Frustration among twelve commuting Pauli strings on five qubits

Each site has a spin ½ with Pauli matrices X, Y, Z, and a string is a product of these. Using the relations among its commuting terms, find the lowest eigenvalue E₀ of
  (a) H = −2X₁Z₄ − Z₃Z₅ − X₁Z₂Z₃ − Y₁Y₂X₄ − Z₂Z₃Z₄ − 2Y₂Y₃X₅ + Y₂X₃Y₅ − 2Z₂Z₄Z₅ − Z₁X₂Z₃X₄ − 2X₁X₂Y₃Y₅ − 2Z₁X₂X₄Z₅ − 2Z₁X₃Y₄Y₅
  (b) H = −Y₁X₄ − Z₃Y₅ + Y₁X₂Z₃ + Z₁Y₂Y₄ + X₁Y₂Z₄ + Y₁X₂Y₅ + Y₂Y₃X₅ + Y₂X₃Z₅ − X₂X₄Y₅ + Z₁Z₂Z₃Z₄ − Y₁Z₂Y₃Z₅ − Z₂X₃X₄X₅
  (c) H = −5X₁X₄ − 2Z₃Z₅ + 5Y₁X₂Z₄ − 5X₁Z₂Z₅ − 2Z₂Z₃X₄ − 5X₂X₃Y₅ − 2X₂Y₃X₅ − 3X₁Y₂X₃X₅ − 3Z₁Y₂Z₄Z₅ − 4Y₁Y₂Y₄Z₅ + 4Y₂Y₃X₄Y₅ − 3Y₂X₃X₄X₅
  (d) H = −X₁Z₄ − 3X₃Z₅ − 2X₁Z₂X₃ − Y₁X₂X₄ + Z₁X₂Y₄ + 2X₁Z₂Z₅ − X₂Z₃Y₅ − 2X₂Y₃X₅ − 2Z₂Z₄Z₅ − Y₁Y₃X₄X₅ + Z₁Z₃Y₄Y₅ − 2Y₁Z₃X₄Y₅

(a) Give each string the sign that H favours: g₁ = X₁Z₄, g₂ = Z₃Z₅, g₃ = X₁Z₂Z₃, g₄ = Y₁Y₂X₄, g₅ = Z₂Z₃Z₄, g₆ = Y₂Y₃X₅, g₇ = −Y₂X₃Y₅, g₈ = Z₂Z₄Z₅, g₉ = Z₁X₂Z₃X₄, g₁₀ = X₁X₂Y₃Y₅, g₁₁ = Z₁X₂X₄Z₅, g₁₂ = Z₁X₃Y₄Y₅. With the projectors uₖ = (1 − gₖ)/2,
  H = −18 + 4u₁ + 2u₂ + 2u₃ + 2u₄ + 2u₅ + 4u₆ + 2u₇ + 4u₈ + 2u₉ + 4u₁₀ + 4u₁₁ + 4u₁₂.

Where a product is −1, at least one factor is −1. Among the frustrated products are
  g₃g₇g₁₀ = (−X₁X₂Y₃Y₅)(X₁X₂Y₃Y₅) = −1, so u₃ + u₇ + u₁₀ ≥ 1
  g₅g₆g₁₁g₁₂ = (−X₂X₃Z₄X₅)(Z₁X₂X₄Z₅)(Z₁X₃Y₄Y₅) = (−Z₁X₃Y₄Y₅)(Z₁X₃Y₄Y₅) = −1, so u₅ + u₆ + u₁₁ + u₁₂ ≥ 1
  g₆g₈g₉g₁₂ = (X₂Y₃Z₄Y₅)(Z₁X₂Z₃X₄)(Z₁X₃Y₄Y₅) = (−Z₁X₃Y₄Y₅)(Z₁X₃Y₄Y₅) = −1, so u₆ + u₈ + u₉ + u₁₂ ≥ 1
With weights 2, 2 and 2 they add up to 2u₃ + 2u₅ + 4u₆ + 2u₇ + 2u₈ + 2u₉ + 2u₁₀ + 2u₁₁ + 4u₁₂ ≥ 6. No coefficient exceeds H's, so E₀ ≥ −18 + 6 = −12.

The strings g₁, g₂, g₃, g₄ and g₆ are independent, so some state has g₁ = g₂ = g₃ = g₄ = g₆ = 1. In it
  g₅ = g₁g₃ = 1
  g₇ = −g₂g₆ = −1
  g₈ = g₁g₂g₃ = 1
  g₉ = g₃g₄ = 1
  g₁₀ = g₂g₃g₆ = 1
  g₁₁ = g₂g₃g₄ = 1
  g₁₂ = −g₁g₂g₄g₆ = −1
It pays for g₇ and g₁₂, and has energy −18 + 2 + 4 = −12. The bounds meet, so E₀ = −12.

(b) Let g₁ = Y₁X₄, g₂ = Z₃Y₅, g₃ = −Y₁X₂Z₃, g₄ = −Z₁Y₂Y₄, g₅ = −X₁Y₂Z₄, g₆ = −Y₁X₂Y₅, g₇ = −Y₂Y₃X₅, g₈ = −Y₂X₃Z₅, g₉ = X₂X₄Y₅, g₁₀ = −Z₁Z₂Z₃Z₄, g₁₁ = Y₁Z₂Y₃Z₅, g₁₂ = Z₂X₃X₄X₅. Then
  H = −12 + 2u₁ + 2u₂ + 2u₃ + 2u₄ + 2u₅ + 2u₆ + 2u₇ + 2u₈ + 2u₉ + 2u₁₀ + 2u₁₁ + 2u₁₂.

Among the frustrated products are
  g₁g₆g₉ = (−X₂X₄Y₅)(X₂X₄Y₅) = −1, so u₁ + u₆ + u₉ ≥ 1
  g₂g₇g₈ = (Y₂X₃Z₅)(−Y₂X₃Z₅) = −1, so u₂ + u₇ + u₈ ≥ 1
  g₃g₅g₁₀ = (Z₁Z₂Z₃Z₄)(−Z₁Z₂Z₃Z₄) = −1, so u₃ + u₅ + u₁₀ ≥ 1
With weights 2, 2 and 2 they add up to 2u₁ + 2u₂ + 2u₃ + 2u₅ + 2u₆ + 2u₇ + 2u₈ + 2u₉ + 2u₁₀ ≥ 6, so E₀ ≥ −12 + 6 = −6.

The strings g₁, g₂, g₃, g₄ and g₇ are independent, so some state has g₁ = g₂ = g₃ = g₄ = g₇ = 1. In it
  g₅ = −g₁g₄ = −1
  g₆ = g₂g₃ = 1
  g₈ = −g₂g₇ = −1
  g₉ = −g₁g₂g₃ = −1
  g₁₀ = g₁g₃g₄ = 1
  g₁₁ = g₂g₃g₇ = 1
  g₁₂ = g₁g₃g₇ = 1
It pays for g₅, g₈ and g₉, and has energy −12 + 2 + 2 + 2 = −6. The bounds meet, so E₀ = −6.

(c) Let g₁ = X₁X₄, g₂ = Z₃Z₅, g₃ = −Y₁X₂Z₄, g₄ = X₁Z₂Z₅, g₅ = Z₂Z₃X₄, g₆ = X₂X₃Y₅, g₇ = X₂Y₃X₅, g₈ = X₁Y₂X₃X₅, g₉ = Z₁Y₂Z₄Z₅, g₁₀ = Y₁Y₂Y₄Z₅, g₁₁ = −Y₂Y₃X₄Y₅, g₁₂ = Y₂X₃X₄X₅. Then
  H = −43 + 10u₁ + 4u₂ + 10u₃ + 10u₄ + 4u₅ + 10u₆ + 4u₇ + 6u₈ + 6u₉ + 8u₁₀ + 8u₁₁ + 6u₁₂.

Among the frustrated products are
  g₁g₉g₁₀ = (−Y₁Y₂Y₄Z₅)(Y₁Y₂Y₄Z₅) = −1, so u₁ + u₉ + u₁₀ ≥ 1
  g₂g₃g₅g₁₀ = (−Y₁X₂Z₃Z₄Z₅)(Z₂Z₃X₄)(Y₁Y₂Y₄Z₅) = (−Y₁Y₂Y₄Z₅)(Y₁Y₂Y₄Z₅) = −1, so u₂ + u₃ + u₅ + u₁₀ ≥ 1
With weights 6 and 2 they add up to 6u₁ + 2u₂ + 2u₃ + 2u₅ + 6u₉ + 8u₁₀ ≥ 8, so E₀ ≥ −43 + 8 = −35.

The strings g₁, g₂, g₃, g₄ and g₆ are independent, so some state has g₁ = g₂ = g₃ = g₄ = g₆ = 1. In it
  g₅ = g₁g₂g₄ = 1
  g₇ = g₂g₆ = 1
  g₈ = g₄g₆ = 1
  g₉ = g₃g₄ = 1
  g₁₀ = −g₁g₃g₄ = −1
  g₁₁ = g₁g₂g₄g₆ = 1
  g₁₂ = g₁g₄g₆ = 1
It pays for g₁₀, and has energy −43 + 8 = −35. The bounds meet, so E₀ = −35.

(d) Let g₁ = X₁Z₄, g₂ = X₃Z₅, g₃ = X₁Z₂X₃, g₄ = Y₁X₂X₄, g₅ = −Z₁X₂Y₄, g₆ = −X₁Z₂Z₅, g₇ = X₂Z₃Y₅, g₈ = X₂Y₃X₅, g₉ = Z₂Z₄Z₅, g₁₀ = Y₁Y₃X₄X₅, g₁₁ = −Z₁Z₃Y₄Y₅, g₁₂ = Y₁Z₃X₄Y₅. Then
  H = −19 + 2u₁ + 6u₂ + 4u₃ + 2u₄ + 2u₅ + 4u₆ + 2u₇ + 4u₈ + 4u₉ + 2u₁₀ + 2u₁₁ + 4u₁₂.

Among the frustrated products are
  g₁g₆g₉ = (−Z₂Z₄Z₅)(Z₂Z₄Z₅) = −1, so u₁ + u₆ + u₉ ≥ 1
  g₂g₃g₆ = (X₁Z₂Z₅)(−X₁Z₂Z₅) = −1, so u₂ + u₃ + u₆ ≥ 1
  g₂g₇g₈ = (−X₂Y₃X₅)(X₂Y₃X₅) = −1, so u₂ + u₇ + u₈ ≥ 1
  g₂g₄g₈g₁₂ = (Y₁X₂X₃X₄Z₅)(X₂Y₃X₅)(Y₁Z₃X₄Y₅) = (−Y₁Z₃X₄Y₅)(Y₁Z₃X₄Y₅) = −1, so u₂ + u₄ + u₈ + u₁₂ ≥ 1
  g₃g₉g₁₀g₁₁ = (X₁X₃Z₄Z₅)(Y₁Y₃X₄X₅)(−Z₁Z₃Y₄Y₅) = (Z₁Z₃Y₄Y₅)(−Z₁Z₃Y₄Y₅) = −1, so u₃ + u₉ + u₁₀ + u₁₁ ≥ 1
With weights 2, 2, 2, 2 and 2 they add up to 2u₁ + 6u₂ + 4u₃ + 2u₄ + 4u₆ + 2u₇ + 4u₈ + 4u₉ + 2u₁₀ + 2u₁₁ + 2u₁₂ ≥ 10, so E₀ ≥ −19 + 10 = −9.

The strings g₁, g₂, g₃, g₄ and g₇ are independent, so some state has g₁ = g₂ = g₃ = g₄ = g₇ = 1. In it
  g₅ = g₁g₄ = 1
  g₆ = −g₂g₃ = −1
  g₈ = −g₂g₇ = −1
  g₉ = g₁g₂g₃ = 1
  g₁₀ = −g₂g₄g₇ = −1
  g₁₁ = g₁g₄g₇ = 1
  g₁₂ = g₄g₇ = 1
It pays for g₆, g₈ and g₁₀, and has energy −19 + 4 + 4 + 2 = −9. The bounds meet, so E₀ = −9.